Anisotropic chiral Rabi model: which of two sectors lies lower

A doublet (σz = ±1, σ₊ = σ₋† = |↑⟩⟨↓|) couples to untruncated oscillators a and b. In units of a's quantum,
H = a†a + 2b†b + 1.5σz + 0.6(aσ₊ + a†σ₋) + 1.5(b†σ₊ + bσ₋).
E₁ is the lowest energy among the states that H connects to |0,1,↓⟩ (no quanta in a, one in b), and E₂ the same for |1,0,↑⟩. Enclose E₂ − E₁.

Bounds are rounded outwards (lower ones down, upper ones up), and pivots are rounded down. Gaps come from the printed numbers.

First sector. aσ₊ annihilates |0,1,↓⟩, and b†σ₊ and a†σ₋ alternately generate |0,1,↓⟩, |0,2,↑⟩, |1,2,↓⟩, |1,3,↑⟩, |2,3,↓⟩, …. In this chain d(n) = ⟨n|H|n⟩ and β(n) = ⟨n−1|H|n⟩², counting sites from 0.
|j,j+1,↓⟩: d(2j) = j + 2(j+1) − 1.5 = 3j + 0.5, β(2j) = 0.36j.
|j,j+2,↑⟩: d(2j+1) = j + 2(j+2) + 1.5 = 3j + 5.5, β(2j+1) = 2.25(j+2).
Thus d = 0.5, 5.5, 3.5, 8.5, 6.5, 11.5, 9.5, 14.5, … and β = 0, 4.5, 0.36, 6.75, 0.72, 9, 1.08, 11.25, ….

Second sector. bσ₋ annihilates |1,0,↑⟩, and a†σ₋ and b†σ₊ alternately generate |1,0,↑⟩, |2,0,↓⟩, |2,1,↑⟩, |3,1,↓⟩, |3,2,↑⟩, ….
|j+1,j,↑⟩: d(2j) = (j+1) + 2j + 1.5 = 3j + 2.5, β(2j) = 2.25j.
|j+2,j,↓⟩: d(2j+1) = (j+2) + 2j − 1.5 = 3j + 0.5, β(2j+1) = 0.36(j+2).
Thus d = 2.5, 0.5, 5.5, 3.5, 8.5, 6.5, 11.5, 9.5, … and β = 0, 0.72, 2.25, 1.08, 4.5, 1.44, 6.75, 1.8, ….

In the first sector, ψ = (50, −19, 4, −1) has Σψ² = 2878 and Σdψ² = 1250 + 1985.5 + 56 + 8.5 = 3300, and the links subtract 2(950√4.5 + 76√0.36 + 4√6.75) ≥ 4142.4, so ⟨H⟩ ≤ (3300 − 4142.4)/2878 ≤ −0.292. For any weight q > 0, a link can lower the energy by at most qψ(n)² + (β/q)ψ(n−1)², by a completed square. So H ≥ diag R, with R(n) = d(n) − q(n) − β(n+1)/q(n+1) and q(0) = 0. In the second sector, q(2j) = 2.5j and q(2j+1) = 0.9(j+2) give
R(2j) = 3j + 2.5 − 2.5j − 0.4 = 0.5j + 2.1,
R(2j+1) = 3j + 0.5 − 0.9(j+2) − 0.9 = 2.1j − 2.2.
Beyond site 4, R(n) ≥ R(5) = 2 ≥ x = −0.189, so there the pivots of H − x, eliminated inwards by p(n) = d(n) − x − β(n+1)/p(n+1), are at least q(n). From q(5) = 3.6, rounding down:
p(4): 8.689 − 1.44/3.6 → 8.289
p(3): 3.689 − 4.5/8.289 → 3.146
p(2): 5.689 − 1.08/3.146 → 5.345
p(1): 0.689 − 2.25/5.345 → 0.268
p(0): 2.689 − 0.72/0.268 → 0.002
All are positive, so E₂ ≥ −0.189 > −0.292 ≥ E₁.

Conversely, for E₂, ψ = (16, −50, 14, −5, 1) has Σψ² = 2978 and Σdψ² = 640 + 1250 + 1078 + 87.5 + 8.5 = 3064, and the links subtract 2(800√0.72 + 700√2.25 + 70√1.08 + 5√4.5) ≥ 3624.3, so ⟨H⟩ ≤ (3064 − 3624.3)/2978 ≤ −0.188. For E₁, q(2j) = 2.5j and q(2j+1) = 2.5(j+2) give
R(2j) = 3j + 0.5 − 2.5j − 0.9 = 0.5j − 0.4,
R(2j+1) = 3j + 5.5 − 2.5(j+2) − 0.144 = 0.5j + 0.356.
Beyond site 3, R(n) ≥ R(4) = 0.6 ≥ x = −0.295, and from q(4) = 5:
p(3): 8.795 − 0.72/5 → 8.651
p(2): 3.795 − 6.75/8.651 → 3.014
p(1): 5.795 − 0.36/3.014 → 5.675
p(0): 0.795 − 4.5/5.675 → 0.002
Hence 0.103 ≤ E₂ − E₁ ≤ −0.188 + 0.295 = 0.107.

With more digits, and the two gaps' sum relative to the splitting of about 0.104:
last site kept | E₁ | E₂ | both gaps/splitting | decided | time
1 | [−0.297, −0.278] | [−0.64, 0.19] | 8.2 | no | 5 ms
2 | [−0.2938, −0.2901] | [−0.193, −0.167] | 0.29 | yes | 5 ms
3 | [−0.293141, −0.293079] | [−0.1917, −0.1853] | 0.062 | yes | 5 ms
4 | [−0.2931312, −0.2931241] | [−0.18871, −0.18853] | 0.0018 | yes | 6 ms
6 | [−0.2931299876, −0.2931299812] | [−0.18863376, −0.18863339] | 3.6e-6 | yes | 6 ms
So 0.10449622 ≤ E₂ − E₁ ≤ 0.10449660 from the last row, against 0 without the coupling. The last row's upper states have ⟨a†a⟩ ≈ 0.00528, ⟨b†b⟩ ≈ 1.13 and ⟨σz⟩ ≈ −0.755, against ⟨a†a⟩ ≈ 1.92, ⟨b†b⟩ ≈ 0.0744 and ⟨σz⟩ ≈ −0.699 (uncertified).

With the couplings scaled by λ:
λ | E₂ − E₁
0.25 | [0.00578, 0.00579]
0.5 | [0.0245, 0.0246]
0.75 | [0.0579, 0.0580]
1 | [0.104, 0.105]
1.25 | [0.160, 0.161]
1.5 | [0.221, 0.222]
2 | [0.341, 0.342]